Bounds from concavity in the t–J model on a chain with triangles, four-rings and four sites per cell at n = 3/4

Spin-½ electrons move on an infinite one-dimensional lattice with sites A, B, C and D in each cell, and the operators c are projected so that no site is doubly occupied. Each cell's bonds, with the far end's cell offset in brackets, are of five types:
  α: A–B, A–D
  β: B–C, C–D
  γ: B–D
  δ: A–B(1), D–A(1)
  ζ: B–D(1)
Coordination numbers are 4 for A, 5 for B and D, and 2 for C.

  H = Σ_bonds [−t T_ij + J(S_i·S_j − (1/4) n_i n_j)],

with T_ij = Σ_σ (c†_iσ c_jσ + h.c.), n_i = n_i↑ + n_i↓ and S_i the spin at i. Here t = 1 and J = 0.3. There are n = 3/4 electrons per site, or 3 per cell, and e is the ground-state energy per site. What do energy bounds at other values of J prove about w = ⟨∂H/∂J⟩ per site, in any ground state at J = 0.3?

Bounds on e and w are rounded outwards (lower ones down, upper ones up). Gaps come from the printed numbers.

Here w = 0.5⟨S_i·S_j on α bonds⟩ − 0.125⟨n_i n_j on α bonds⟩ + 0.5⟨S_i·S_j on β bonds⟩ − 0.125⟨n_i n_j on β bonds⟩ + 0.25⟨S_i·S_j on γ bonds⟩ − 0.0625⟨n_i n_j on γ bonds⟩ + 0.5⟨S_i·S_j on δ bonds⟩ − 0.125⟨n_i n_j on δ bonds⟩ + 0.25⟨S_i·S_j on ζ bonds⟩ − 0.0625⟨n_i n_j on ζ bonds⟩, averaged over equivalent terms. The ground state at J = 0.3 is a trial state at any other J, so e(J) ≤ e(0.3) + (J − 0.3)w. A lower bound at a larger J therefore limits w from below, and one at a smaller J from above.

Lower bounds come from Anderson's argument. In a symmetry-averaged state equivalent terms have equal means, so one cell of H − μ Σ n_i has the same mean as any cluster operator h with the same total coefficient for each type of term. That mean is at least the lowest level of h over all particle numbers. The equivalent sites are B ~ D. The coefficients are optimized on the sites A0 B0 B1 C1 D1, and then on A0 B0 D0 A1 B1 C1 D1 A2 B2 D2, there with T_ij and S_i·S_j allowed on further pairs, in 6 s a point. Sites are named by position, so B1 is site B of cell 1. Upper bounds are from matrix-product states of bond dimension up to 56. The gap between the two is given relative to the energy that the upper bound gains over uncorrelated sites, filled at random.

At J = 0.3, with sites numbered from 1 as listed, the coefficients on five sites, at μ = 1.83, round to
  h = −2 T_12 − 1.06 T_34 − 0.94 T_45 − T_35 − 2 T_13 − T_25 + 0.6 S_1·S_2 + 0.39 S_3·S_4 + 0.21 S_4·S_5 + 0.3 S_3·S_5 + 0.6 S_1·S_3 + 0.3 S_2·S_5 − 0.15 n_1 n_2 + 0.21 n_3 n_4 − 0.36 n_4 n_5 − 0.075 n_3 n_5 − 0.15 n_1 n_3 − 0.075 n_2 n_5 − 1.83 n_1 − 1.18 n_2 − 1.89 n_3 − 0.59 n_5 − 1.83 n_4.
With 0, 1, 2, … electrons the lowest levels are about 0.00, −5.00, −8.30, −9.640, −9.646, −8.85. The proved minimum gives e ≥ [−9.6457 + 1.83 × 3]/4 ≥ −1.039.

At J = 0.6, the coefficients on five sites, at μ = 1.32, round to
  h = −2 T_12 − 1.03 T_34 − 0.97 T_45 − T_35 − 2 T_13 − T_25 + 1.2 S_1·S_2 + 0.95 S_3·S_4 + 0.25 S_4·S_5 + 0.6 S_3·S_5 + 1.2 S_1·S_3 + 0.6 S_2·S_5 − 0.3 n_1 n_2 + 0.38 n_3 n_4 − 0.68 n_4 n_5 − 0.15 n_3 n_5 − 0.3 n_1 n_3 − 0.15 n_2 n_5 − 1.32 n_1 − 0.52 n_2 − 1.81 n_3 − 0.31 n_5 − 1.32 n_4.
The levels are about 0.00, −4.63, −7.73, −8.809, −8.808, −8.45. The proved minimum gives e ≥ [−8.8092 + 1.32 × 3]/4 ≥ −1.213. A separate certificate, not shown, has less rounded coefficients, and its own minimum over all particle numbers gives −1.212.

The table's other lower bounds, including all those on 10 sites, come from separate certificates that are not shown. Unless stated otherwise, what follows uses the better lower bound in each row.
J | lower bound, 5 sites | lower bound, 10 sites | upper bound | uncorrelated sites | gap
0 | −0.927 | −0.737 | – | – | –
0.075 | −0.952 | −0.766 | – | – | –
0.15 | −0.979 | −0.798 | −0.748 | −0.042 | 7.1%
0.225 | −1.007 | −0.832 | – | – | –
0.3 | −1.039 | −0.868 | −0.817 | −0.084 | 7.0%
0.45 | −1.119 | −0.943 | – | – | –
0.6 | −1.212 | −1.021 | −0.963 | −0.169 | 7.3%
0.9 | −1.420 | −1.189 | – | – | –
1.2 | −1.652 | −1.373 | – | – | –

The chords from J = 0.3 are:
  to 0: w ≤ (−0.817 + 0.737)/0.3 ≤ −0.266
  to 0.075: w ≤ (−0.817 + 0.766)/0.225 ≤ −0.226
  to 0.15: w ≤ (−0.817 + 0.798)/0.15 ≤ −0.126
  to 0.225: w ≤ (−0.817 + 0.832)/0.075 ≤ 0.200
  to 0.45: w ≥ (−0.943 + 0.817)/0.15 ≥ −0.840
  to 0.6: w ≥ (−1.021 + 0.817)/0.3 ≥ −0.680
  to 0.9: w ≥ (−1.189 + 0.817)/0.6 ≥ −0.620
  to 1.2: w ≥ (−1.373 + 0.817)/0.9 ≥ −0.618
So −0.618 ≤ w ≤ −0.266, from J = 1.2 and 0. The trial state has −0.472 (uncertified). With five sites the range is −0.928 to 0.367. The short chord to 0.45 is not the best, and over so small a step the gap 0.051 amounts to 0.34 in w.

At J = 0.15 the best chords go to 0.9 and 0: w ≥ (−1.189 + 0.748)/0.75 ≥ −0.588 and w ≤ (−0.748 + 0.737)/0.15 ≤ −0.073, against −0.451 in the trial state.
At J = 0.6 the best chords go to 1.2 and 0: w ≥ (−1.373 + 0.963)/0.6 ≥ −0.684 and w ≤ (−0.963 + 0.737)/0.6 ≤ −0.376, against −0.525 in the trial state.
These two ranges overlap, so they do not prove that w changes at all. Concavity also fills in the table: e(0.375) is at least the average of −0.868 and −0.943, so at least −0.906, and at most −0.817 + 0.075 × (−0.266) ≤ −0.836.